Ising model on the square lattice, with J₁, J₂, J₃, J₅ and h

The infinite square lattice consists of the integer points (x, y), with metric R² = x² + y². Each site has a spin σ = ±1, and H = Σ J σᵢσⱼ − Σ h σᵢ, counting each pair once, with couplings labelled by symmetry class.

class | R² | example | pairs per site
1 | 1 | (0,0) to (1,0) | 2
2 | 2 | (0,0) to (1,1) | 2
3 | 4 | (0,0) to (2,0) | 2
5 | 8 | (0,0) to (2,2) | 2

Bound the ground-state energy per site, E₀, for (J₁, J₂, J₃, J₅, h) = (5, −2, −4, 4, 23), (3, 3, 2, −2, 17), (20, 8, 4, −6, 35), (3, 1, 1, −1, 5) and (3, 1, 1, 2, 20).

With spatial averages M = ⟨σ⟩ and C = ⟨σᵢσⱼ⟩, the energy per site is E = 2J₁C₁ + 2J₂C₂ + 2J₃C₃ + 2J₅C₅ − hM. An inequality that holds in every state of a small cluster can be averaged over all the cluster's symmetry images. That makes it a linear constraint on these moments in any configuration, periodic or not. Below, a, b, c, … are the values on a cluster's sites, in order, and brackets give the classes of their pairs. Each step adds a constraint that the last optimum violates, and minimizes E again. The steps were picked from a wider search, with the final certificate known.

For (5, −2, −4, 4, 23), E = −23M + 10C₁ − 4C₂ − 8C₃ + 8C₅. Term by term, E ≥ −53 at the moments (M, C₁, C₂, C₃, C₅) = (1, −1, 1, 1, −1).
On the pair a (0,0), b (1,0) [in class 1], L₁ = ⟨(1−a)(1−b)⟩ = 1 − 2M + C₁ ≥ 0. It was −2 at the last optimum; now linear programming gives E ≥ −33 at (1, 1, 1, 1, −1).
On (0,0), (2,2) [in class 5], L₂ = ⟨(1−a)(1−b)⟩ = 1 − 2M + C₅ ≥ 0. It was −2; now E ≥ −30 at (0, −1, 1, 1, −1).
On the right triangle a (0,0), b (2,0), c (0,2) [ab, ac in class 3; bc in 5], ⟨(b+c−a)²⟩ = 3 − 4C₃ + 2C₅ ≥ 1, as the sum is odd, so L₃ = 1 − 2C₃ + C₅ ≥ 0. It was −2; now E ≥ −22 at (0, −1, 1, 0, −1).
On (0,0), (1,1), (2,2) [ab, bc in 2; ac in 5], (a−b+c)² ≥ 1 gives L₄ = 1 − 2C₂ + C₅ ≥ 0. It was −2; now E ≥ −18 at (0, −1, 0, 0, −1).
On (0,0), (1,0), (2,0) [ab, bc in 1; ac in 3], (a+b+c)² ≥ 1 gives L₅ = 1 + 2C₁ + C₃ ≥ 0. It was −1; now E ≥ −89/5 at (1/5, −3/5, 1/5, 1/5, −3/5).
On the square a (0,0), b (1,0), c (0,1), d (1,1) [ab, ac, bd, cd in 1; ad, bc in 2], ⟨(a+b+c+d−1)²⟩ = 5 − 8M + 8C₁ + 4C₂ ≥ 1, so L₆ = 1 − 2M + 2C₁ + C₂ ≥ 0. It was −2/5; now E ≥ −53/3 at (1/3, −1/3, 1/3, 1/3, −1/3).
The certificate is E + 53/3 = (28/3)L₁ + (11/6)L₂ + 4L₃ + (13/6)L₄ + (1/3)L₆, in which no term is negative. From above, a search of periodic cells suggests σ = −1 only where 3x + 2y ≡ 0, 1 mod 6 (6-site cell). Per cell 8 of 12, 4 of 12, 4 of 12 and 8 of 12 pairs are antiparallel, which matches the optimum, so E₀ = −53/3.
Relative to the ordering energy (a uniformly random configuration’s energy minus this one’s), 53/3, the gap went 200%, 87%, 70%, 25%, 1.9%, 0.75%, 0, and dropping one constraint reopens it to 53% (L₁), 19% (L₂), 30% (L₃), 19% (L₄) or 0.75% (L₆). For general couplings the multipliers are (2h − 2J₁ − 4J₂ − 4J₃ − 8J₅)/3 on L₁, (4J₂ + 4J₃ + 8J₅ + h − 4J₁)/6 on L₂, −J₃ on L₃, (4J₁ − 4J₂ + 2J₃ + 4J₅ − h)/6 on L₄ and (4J₁ + 2J₂ + 2J₃ + 4J₅ − h)/3 on L₆. Varying h alone, the proof holds for 12 ≤ h ≤ 24. Below 12 the structure is beaten by σ = −1 only where x + y ≡ 0 mod 2 (2-site √2×√2 cell), with moments (0, −1, 1, 1, 1). Above 24 it is beaten by σ = +1 everywhere, with moments (1, 1, 1, 1, 1).

For (3, 3, 2, −2, 17), E = −17M + 6C₁ + 6C₂ + 4C₃ − 4C₅. With L₁ to L₆, E ≥ −25 at (1, 1, −1, −1, 1).
On (0,0), (1,1) [in class 2], L₇ = ⟨(1−a)(1−b)⟩ = 1 − 2M + C₂ ≥ 0. It was −2; now E ≥ −33/2 at (1/2, 0, 0, −1, 1).
On (0,0), (2,0) [in class 3], L₈ = ⟨(1−a)(1−b)⟩ = 1 − 2M + C₃ ≥ 0. It was −1; now E ≥ −14 at (0, 0, −1, −1, 1).
On the square a (0,−1), b (−1,0), c (1,0), d (0,1) [ab, ac, bd, cd in 2; ad, bc in 3], ⟨(a+b+c+d−1)²⟩ = 5 − 8M + 8C₂ + 4C₃ ≥ 1, so L₉ = 1 − 2M + 2C₂ + C₃ ≥ 0. It was −2; now E ≥ −25/2 at (1/2, 0, 0, 0, 1).
On the centred square a (0,−1), b (−1,0), c (0,0), d (1,0), e (0,1) [ac, bc, cd, ce in 1; ab, ad, be, de in 2; ae, bd in 3], ⟨(a+b+c+d+e−2)²⟩ = 9 − 20M + 8C₁ + 8C₂ + 4C₃ ≥ 1, so L₁₀ = 2 − 5M + 2C₁ + 2C₂ + C₃ ≥ 0. It was −1/2; now E ≥ −11 at (3/5, 1/5, 1/5, 1/5, 1).
The certificate is E + 11 = L₈ + 3L₁₀ + 4(1 − C₅). Take σ = −1 only at (0,0), (1,2), with periods (2,2), (2,−2) (8-site 2√2×2√2 cell). Per cell 6 of 16, 8 of 16, 8 of 16 and 0 of 16 pairs are antiparallel, and the moments are (1/2, 1/4, 0, 0, 1), so E₀ = −11.
Relative to the ordering energy, 11, the gap went 127%, 50%, 27%, 14%, 0, and dropping one constraint reopens it to 18% (L₈) or 14% (L₁₀). The simpler choice of σ = −1 only where x − y ≡ 0 mod 4 (4-site cell) has moments (1/2, 0, 1/2, 0, 1), so the certificate's nonzero term is L₁₀ = 1/2, and it lies 3·(1/2) = 3/2 above the lower bound.

For (20, 8, 4, −6, 35), E = −35M + 40C₁ + 16C₂ + 8C₃ − 12C₅. With L₁ to L₁₀, E ≥ −103/3 at (1/3, −1/3, 1/3, −1/3, 1).
On a (0,0), b (1,0), c (2,0), d (0,1), e (1,1), f (2,1), g (0,2), add these lines, whose means follow the arrows:
  −(a + b + c + d + e + f) → −6M
  2dg + ab + ad + bc + be + cf + de + ef → 9C₁
  ae + bd + bf + ce → 4C₂
  ac + df → 2C₃
  −2cg → −2C₅
  af − cd → 0, in a further class 4, with R² = 5
Over 2⁷ states the least sum is −5, so L₁₁ = 5 − 6M + 9C₁ + 4C₂ + 2C₃ − 2C₅ ≥ 0. It was −4/3; now E ≥ −205/7 at (3/7, −1/7, 1/7, 1/7, 1).
On a (0,0), b (1,0), c (2,0), d (0,1), e (1,1), f (2,1), g (0,2), k (1,2), add:
  −2(c + g) − 4(a + b + d + e + f + k) → −28M
  4(bc + dg) + 2(ab + ad + be + cf + de + ef + ek + gk) → 24C₁
  2(ae + bd + bf + dk + fk) + ce + eg → 12C₂
  2(bk + df) + ac + ag → 6C₃
  −8cg → −8C₅
  2(af + ak) − 2(bg + cd) → 0, in class 4
Over 2⁸ states the least sum is −18, so L₁₂ = 9 − 14M + 12C₁ + 6C₂ + 3C₃ − 4C₅ ≥ 0. It was −10/7; now E ≥ −115/4 at (1/4, −1/2, 1/2, 1/2, 1).
The certificate is E + 115/4 = (73/16)L₁ + (55/16)L₁₁ + (3/8)L₁₂ + (29/8)(1 − C₅). Take σ = −1 only at (0,0), (1,1), (1,3), with periods (2,2), (2,−2) (8-site 2√2×2√2 cell). Per cell 12 of 16, 4 of 16, 4 of 16 and 0 of 16 pairs are antiparallel, which matches the optimum, so E₀ = −115/4.
Relative to the ordering energy, 115/4, the gap went 19%, 1.9%, 0, and dropping one constraint reopens it to 4.9% (L₁), 6.8% (L₁₁) or 1.9% (L₁₂). The simpler choice of σ = −1 only where x + y ≡ 0 mod 2 (2-site √2×√2 cell) has moments (0, −1, 1, 1, 1), so the certificate's nonzero term is L₁₂ = 2, and it lies (3/8)·2 = 3/4 above the lower bound.

For (3, 1, 1, −1, 5), E = −5M + 6C₁ + 2C₂ + 2C₃ − 2C₅. With L₁ to L₁₂, E ≥ −43/9 at (1/3, −1/3, 7/9, −1/3, 1).
On a (0,0), b (2,0), c (0,1), d (2,1), e (0,2), add:
  −(a + b + c + d) → −4M
  2ce + ac + bd → 4C₁
  ab + cd → 2C₃
  −2be → −2C₅
  ad − bc → 0, in class 4
Over 2⁵ states the least sum is −4, so L₁₃ = 2 − 2M + 2C₁ + C₃ − C₅ ≥ 0. It was −2/3; now E ≥ −107/24 at (1/8, −1/12, −1/12, −7/12, 1).
On a (0,0), b (1,0), c (2,0), d (0,1), e (1,1), f (2,1), g (0,2), k (1,2), l (2,2), add:
  −2(a + b + c + d + e + f + g + k + l) → −18M
  2(ab + ad + bc + cf + dg + fl + gk + kl) + be + de + ef + ek → 20C₁
  ae + bd + bf + ce + dk + eg + el + fk → 8C₂
  ac + ag + bk + cl + df + gl → 6C₃
  −3(al + cg) → −6C₅
Over 2⁹ states the least sum is −14, so L₁₄ = 7 − 9M + 10C₁ + 4C₂ + 3C₃ − 3C₅ ≥ 0. It was −1/24; now E ≥ −49/11 at (1/11, −1/11, −1/11, −7/11, 1).
On a (0,0), b (1,0), c (2,0), d (0,1), e (2,1), f (0,2), g (1,2), add:
  −(c + f) − 2(a + b + d + e + g) → −12M
  4(bc + df) + 2(ab + ad + ce + fg) → 16C₁
  2(bd + be + dg + eg) → 8C₂
  2(bg + de) + ac + af → 6C₃
  −8cf → −8C₅
  2(ae + ag) − 2(bf + cd) → 0, in class 4
Over 2⁷ states the least sum is −14, so L₁₅ = 7 − 6M + 8C₁ + 4C₂ + 3C₃ − 4C₅ ≥ 0. It was −6/11; now E ≥ −31/7 at (1/7, −1/7, 0, −5/7, 5/7).
The certificate is E + 31/7 = (1/21)L₉ + (2/7)L₁₁ + (17/21)L₁₃ + (1/7)L₁₄ + (1/21)L₁₅. Take σ = −1 only where 6x − y ≡ 0, 1, 4, 5, 8, 11 mod 14 (14-site cell). Per cell 16 of 28, 14 of 28, 24 of 28 and 4 of 28 pairs are antiparallel, which matches the optimum, so E₀ = −31/7.
Relative to the ordering energy, 31/7, the gap went 7.9%, 0.67%, 0.59%, 0, and dropping one constraint reopens it to 1.6% (L₁₁), 5.4% (L₁₃), 0.20% (L₁₄) or 0.59% (L₁₅). Dropping just L₉ costs nothing. As C₅ = 5/7 + (10/21)L₉ + (6/7)L₁₁ + (23/21)L₁₃ − (4/7)L₁₄ − (11/21)L₁₅, any configuration within ε of E₀ has 5/7 − 11ε ≤ C₅ ≤ 5/7 + 10ε.

For (3, 1, 1, 2, 20), E = −20M + 6C₁ + 2C₂ + 2C₃ + 4C₅. With L₁ to L₁₅, E ≥ −10 at (1/3, −1/3, 1/3, −1/3, −1/3).
On the sites of L₁₄, add:
  −2e − 5(b + d + f + k) − 9(a + c + g + l) → −58M
  3(ab + ad + bc + cf + dg + fl + gk + kl) + be + de + ef + ek → 28C₁
  bd + bf + dk + fk → 4C₂
  3(ac + ag + cl + gl) − 2(bk + df) → 8C₃
  3(al + cg) → 6C₅
Over 2⁹ states the least sum is −28, so L₁₆ = 14 − 29M + 14C₁ + 2C₂ + 4C₃ + 3C₅ ≥ 0. It was −2; now E ≥ −19/2 at (1/2, 0, 1/4, 0, 0).
The certificate is E + 19/2 = L₁ + (13/4)L₂ + (1/4)L₈ + (3/4)L₁₀ + (1/4)L₁₆. Take σ = −1 only where 2x − y ≡ 0, 3 mod 8 (8-site cell). Per cell 8 of 16, 6 of 16, 8 of 16 and 8 of 16 pairs are antiparallel, which matches the optimum, so E₀ = −19/2.
Relative to the ordering energy, 19/2, the gap went 5.3%, 0, and dropping one constraint reopens it to 1.8% (L₁), 32% (L₂), 5.3% (L₈), 3.0% (L₁₀) or 5.3% (L₁₆). For general couplings the multipliers are h − 2J₁ − J₂ − 4J₃ − 4J₅ on L₁, (J₂ + 4J₅ + h − 4J₁ − 4J₃)/4 on L₂, (4J₃ + h − 4J₁ − 3J₂ − 4J₅)/4 on L₈, (13J₂ + h − 4J₁ − 4J₃ − 4J₅)/12 on L₁₀ and (4J₁ − J₂ + 4J₃ + 4J₅ − h)/12 on L₁₆. Varying h alone, the proof holds for 19 ≤ h ≤ 23. Below 19 the structure is beaten by σ = −1 only where 2x − y ≡ 0, 3 mod 7 (7-site cell), with moments (3/7, −1/7, 1/7, 1/7, −1/7). Above 23 it is beaten by σ = −1 only where 2x − y ≡ 0 mod 5 (5-site √5×√5 cell), with moments (3/5, 1/5, 1/5, 1/5, 1/5).

The searches whose results were kept took 1 s.